Five strictly correlated dipoles in a harmonic dot

In the continuous plane, five dipoles have the angle-averaged density ρ of oscillator orbitals of unit length, with four internal states. By radial nodes and angular momentum, the occupations are 4 in (0, 0) and 1 in (0, 1). Pairs at distance d repel with w = 1/d³. V is the least mean repulsion of any plan, a joint distribution of the 5 positions with density ρ.

Bounds on V are rounded outwards (lower ones down, upper ones up), and percentages come from the printed numbers unless stated otherwise.

A first bound uses only ∫r²ρ = 4·1 + 1·2 = 6. As Σ_{i<j} d² = 5Σ|r_i|² − |Σr_i|², the mean d² of the 10 pairs is at most (1/2)·6 = 3, and since w is falling and convex in d², V is at least 10 times w at that d²: V ≥ 1.92.

Upper bounds. The mean number N(r) within r is 1, 2, … at r = 0.526, 0.793, 1.06, 1.39. Cut ρ into 2000 thin annuli of equal weight, deal them into 400 equally likely configurations, optimize each one's angles and rotate it at random. Placing dipoles at N(r) = t, 1 + t, 2 + t, … for 0 < t < 1 gives V ≤ 4.8189, the zigzag t, 2 − t, 2 + t, 4 − t, 4 + t gives 4.3865, and annealing the deal gives 4.3173 (4 s).

Lower bounds. Suppose w ≥ g = u(r) + u(r′) + Σ_{l≤L} K_l(r, r′) cos lθ at all radii and mutual angles θ, where each kernel K_l is positive semidefinite. Summed over all pairs and self-pairs, its term is a sum of squared multipole moments, which average at least those of ρ (zero for l > 0). So V ≥ 4∫ρu + ½∬ρρK₀ − ½Σ∫ρK_l(r, r). A semidefinite program finds g in 18 radial splines, and interval arithmetic checks it everywhere, lowering it slightly where needed. Gaps to the best plan are relative to its repulsion:
L | unknowns | V ≥ | gap | time | g at r = r′ = 0.92
0 | 171 | 2.4832 | 42% | 5 s | 0.161
1 | 342 | 4.0012 | 7.3% | 6 s | 0.432 + 0.432 cos θ
2 | 513 | 4.3066 | 0.25% | 7 s | 0.670 + 0.728 cos θ + 0.218 cos 2θ
3 | 684 | 4.3139 | 0.079% | 8 s | 0.708 + 0.776 cos θ + 0.254 cos 2θ + 0.031 cos 3θ
4 | 855 | 4.3140 | 0.076% | 10 s | 0.708 + 0.777 cos θ + 0.255 cos 2θ + 0.031 cos 3θ + 0.001 cos 4θ

So 4.3140 ≤ V ≤ 4.3173. What follows is uncertified. In the best plan, multipole fluctuations account for 4% of the unrounded gap (l = 0), 21% (l = 1), 8% (l = 2) and 4% (l = 3). The rest is any other l, w − g on the plan's pairs, and discretization.

The bound's derivative approximates the Kantorovich potential v = δV/δρ; a trap −v would balance the repulsion. The last three columns are averages over the best plan, for a dipole at r and for the count within r:
r | N(r) | ρ | v − v(1.9) | outward force | distance to nearest neighbour | count's variance
0.23 | 0.21 | 1.2 | 4.89 | 2.9 | 1.0 | 0.16
0.4 | 0.60 | 1.1 | 4.28 | 4.0 | 1.0 | 0.24
0.55 | 1.08 | 1.0 | 3.64 | 4.5 | 1.0 | 0.08
0.68 | 1.56 | 0.89 | 3.04 | 4.6 | 1.0 | 0.33
0.8 | 2.03 | 0.78 | 2.51 | 4.3 | 1.0 | 0.42
0.92 | 2.49 | 0.66 | 2.02 | 3.8 | 1.1 | 0.36
1.1 | 3.15 | 0.49 | 1.41 | 3.0 | 1.1 | 0.13
1.2 | 3.47 | 0.41 | 1.12 | 2.6 | 1.2 | 0.30
1.4 | 4.02 | 0.27 | 0.662 | 2.0 | 1.2 | 0.31
1.6 | 4.42 | 0.16 | 0.330 | 1.4 | 1.4 | 0.25
1.9 | 4.77 | 0.066 | 0 | 0.86 | 1.6 | 0.18

How closely the rounded series for g follow w at r = r′ = 0.92:
θ | w | L = 1 | L = 2 | L = 4
15° | 72.186 | 0.849 | 1.562 | 1.702
30° | 9.259 | 0.806 | 1.409 | 1.508
45° | 2.864 | 0.737 | 1.185 | 1.235
60° | 1.284 | 0.648 | 0.925 | 0.938
75° | 0.712 | 0.544 | 0.670 | 0.667
90° | 0.454 | 0.432 | 0.452 | 0.454
105° | 0.321 | 0.320 | 0.293 | 0.308
120° | 0.247 | 0.216 | 0.197 | 0.223
150° | 0.178 | 0.058 | 0.149 | 0.162
180° | 0.161 | 0.000 | 0.160 | 0.156

Each program's dual is a relaxed pair distribution. In any plan 5 + 2⟨Σ_{i<j} cos lθ⟩ is a mean square, but these distributions need to keep it nonnegative only for l ≤ L:
l | L = 1 | L = 2 | L = 4 | plan
1 | 0.3 | 0.7 | 0.8 | 0.8
2 | −10 | 0.5 | 0.6 | 0.6
3 | 13 | −2.8 | 0.7 | 0.8
4 | 15 | 15 | 15 | 15
5 | −5 | 0.3 | 1.2 | 1.6
6 | 2.5 | 7 | 6 | 4

Some of the plan's configurations, as radii and angles from the outermost, with their repulsion before rounding:
1.3 at 0°, 1.2 at 95°, 0.96 at 272°, 0.88 at 182°, 0.16 at 31°: repulsion 4.48
1.4 at 0°, 1.3 at 102°, 0.84 at 278°, 0.78 at 185°, 0.28 at 44°: repulsion 4.44
1.5 at 0°, 1.5 at 109°, 0.74 at 283°, 0.74 at 186°, 0.36 at 54°: repulsion 4.38
2.0 at 0°, 1.2 at 103°, 0.92 at 280°, 0.57 at 186°, 0.43 at 20°: repulsion 4.19
1.9 at 0°, 1.4 at 117°, 0.74 at 292°, 0.59 at 189°, 0.50 at 48°: repulsion 4.18